Tangent bounds for a 3D quantum dot with 13 electrons (10 up, 3 down) at coupling 1/2

In the 3D continuum and in oscillator units, 13 electrons (10 up, 3 down) have H = Σ (pᵢ² + rᵢ²)/2 + Σ 1/(2rᵢⱼ), with 78 pairs. Bound the lowest energy E.

Final and intermediate bounds are rounded outwards (lower ones down, upper ones up), with their coefficients rounded in the safe direction. Gaps come from the printed bounds.

1. No repulsion. The shells hold 1, 3, 6 up and 1, 2 down, with 17 quanta in all, so E ≥ 17 + 39/2 = 36.5.

2. One tangent. 1/r is convex in r², so 1/r ≥ 3/(2d) − r²/(2d³) for any d > 0, which leaves a solvable oscillator. The sum of rᵢⱼ² is the particle number times the sum of squared distances from the centre of mass, so only the relative modes soften, to a frequency Ω. Here Ω² = 1 − 6.5/d³ and the constant is 58.5/d. Filling shells, the relative modes give at least 35Ω. At and near the optimized d:
d = 2.4: Ω = √(1 − 6.5/2.4³) ≥ 0.7278 and E ≥ 3/2 + 35·0.7278 + 58.5/2.4 ≥ 51.34
d = 2.7: Ω = √(1 − 6.5/2.7³) ≥ 0.8183 and E ≥ 3/2 + 35·0.8183 + 58.5/2.7 ≥ 51.80
d = 3.3: Ω = √(1 − 6.5/3.3³) ≥ 0.9050 and E ≥ 3/2 + 35·0.9050 + 58.5/3.3 ≥ 50.90

3. A tangent for each kind of pair. Take d = 2.5 for the 30 ↑↓ pairs, 2.8 for the 45 ↑↑ pairs and 2.6 for the three ↓↓ pairs.
The ↑ and ↓ clouds oscillate against each other at √(1 − 6.5/2.5³) ≥ 0.7641.
Within ↑ there are at least 57/2 quanta with zero-point motion, at √(1 − 5/2.8³ − 1.5/2.5³) ≥ 0.8223.
Within ↓ there are at least 5 quanta with zero-point motion, at √(1 − 1.5/2.6³ − 5/2.5³) ≥ 0.7711.
E ≥ 3/2 + (3/2)·0.7641 + (57/2)·0.8223 + 5·0.7711 + 22.5/2.5 + 33.75/2.8 + 2.25/2.6 ≥ 51.85.

4. Onsager's smearing. Smear each electron over a ball of radius 0.43R, which can only lower the repulsion, and add an opposite ball of charge 13 and radius R at their centre of mass. The field's energy is positive, a ball's own is 0.6Q²/radius, and the big one's potential at a distance s is at least 13(3R² − s²)/(2R³). So Σ 1/rᵢⱼ ≥ C/R − Σ rᵢⱼ²/(2R³), with C = 1.5·13² − 0.3·13²·0.43² − 0.6·13² − 0.6·13/0.43 ≥ 124.5, where step 2 had 117.
R = 2.6: Ω = √(1 − 6.5/2.6³) ≥ 0.7938 and E ≥ 3/2 + 35·0.7938 + 62.25/2.6 ≥ 53.22

5. A determinant. Fill the unit oscillator's orbitals, labelled by Cartesian quanta: (0,0,0) (1,0,0) (0,1,0) (0,0,1) (2,0,0) (1,1,0) (1,0,1) (0,2,0) (0,1,1) (0,0,2) for spin up; (0,0,0) (1,0,0) (0,1,0) for spin down. The pair distribution follows from the form factors ⟨a|e^(ik·r)|b⟩, quoted without e^(−x/2), where x = k²/2. Each mode contributes the Laguerre polynomial Lₙ(y) on the diagonal, and the squared modulus (m!/n!)y^(n−m)[Lₘ^(n−m)(y)]² between m < n quanta, with y half the square of that component of k.
Averaged over directions, the square of the diagonal form factors' sum is 169 − 442x/3 + 45.2x² − 17x³/3 + x⁴/4.
Exchange removes the sum of all squared moduli, 10 + 5x² − x³ + x⁴/4 (spin up) and 3 + 8x²/15 (spin down).
Halving the rest, Σ⟨e^(ik·rᵢⱼ)⟩ = (78 − 221x/3 + 119x²/6 − 7x³/3)e^(−x). By Fourier transformation, xʲe^(−x) adds to ⟨rˢ⟩ the Gaussian's value times (−s/2)(1 − s/2)…(j − 1 − s/2).
In Σ⟨1/rᵢⱼ⟩ the powers of x count as 1, 1/2, 3/4, 15/8 times √(2/π), which gives (78 − 221/6 + 119/8 − 35/8)·√(2/π) ≤ 41.225.
No particle can lose a quantum, so the centre of mass is in its ground state, and the relative motion has the oscillator energy 17 + 18 = 35, half of it kinetic.

6. The upper bound. Stretching only the relative coordinates by t gives ⟨H⟩ ≤ 3/2 + 35/(2t²) + 35t²/2 + 20.613/t. At t = 1.14, E ≤ 55.80.

Result: 53.22 ≤ E ≤ 55.80. Relative to the trial energy's rise above step 1, 19.3, the gaps are 20.7% (one tangent), 20.5% (tangents by spin) and 13.4% (Onsager). The trial state's pairs have an rms distance of 1.14·√(13·35/78) ≈ 2.75 and a mean 1/r of 0.464, where step 2's tangent at d = 2.7 credits them with 0.363.

The smearing and the same determinant at other couplings, with gaps relative to the upper bound's rise above 73/2:
Coupling 0.1: 40.0011 ≤ 3/2 + 35·√(1 − 1.3/2.4³) + 12.45/2.4 ≤ E ≤ 3/2 + (35/2)(1.03² + 1/1.03²) + 4.1225/1.03 ≤ 40.5637, a gap of 13.8%
Coupling 0.3: 46.758 ≤ 3/2 + 35·√(1 − 3.9/2.5³) + 37.35/2.5 ≤ E ≤ 3/2 + (35/2)(1.08² + 1/1.08²) + 12.3675/1.08 ≤ 48.367, a gap of 13.6%
Coupling 0.75: 60.963 ≤ 3/2 + 35·√(1 − 9.75/2.75³) + 93.375/2.75 ≤ E ≤ 3/2 + (35/2)(1.2² + 1/1.2²) + 30.91875/1.2 ≤ 64.619, a gap of 13.0%
Coupling 1.25: 75.45 ≤ 3/2 + 35·√(1 − 16.25/3³) + 155.625/3 ≤ E ≤ 3/2 + (35/2)(1.3² + 1/1.3²) + 51.53125/1.3 ≤ 81.07, a gap of 12.6%
Coupling 2.5: 107.70 ≤ 3/2 + 35·√(1 − 32.5/3.45³) + 311.25/3.45 ≤ E ≤ 3/2 + (35/2)(1.53² + 1/1.53²) + 103.0625/1.53 ≤ 117.31, a gap of 11.9%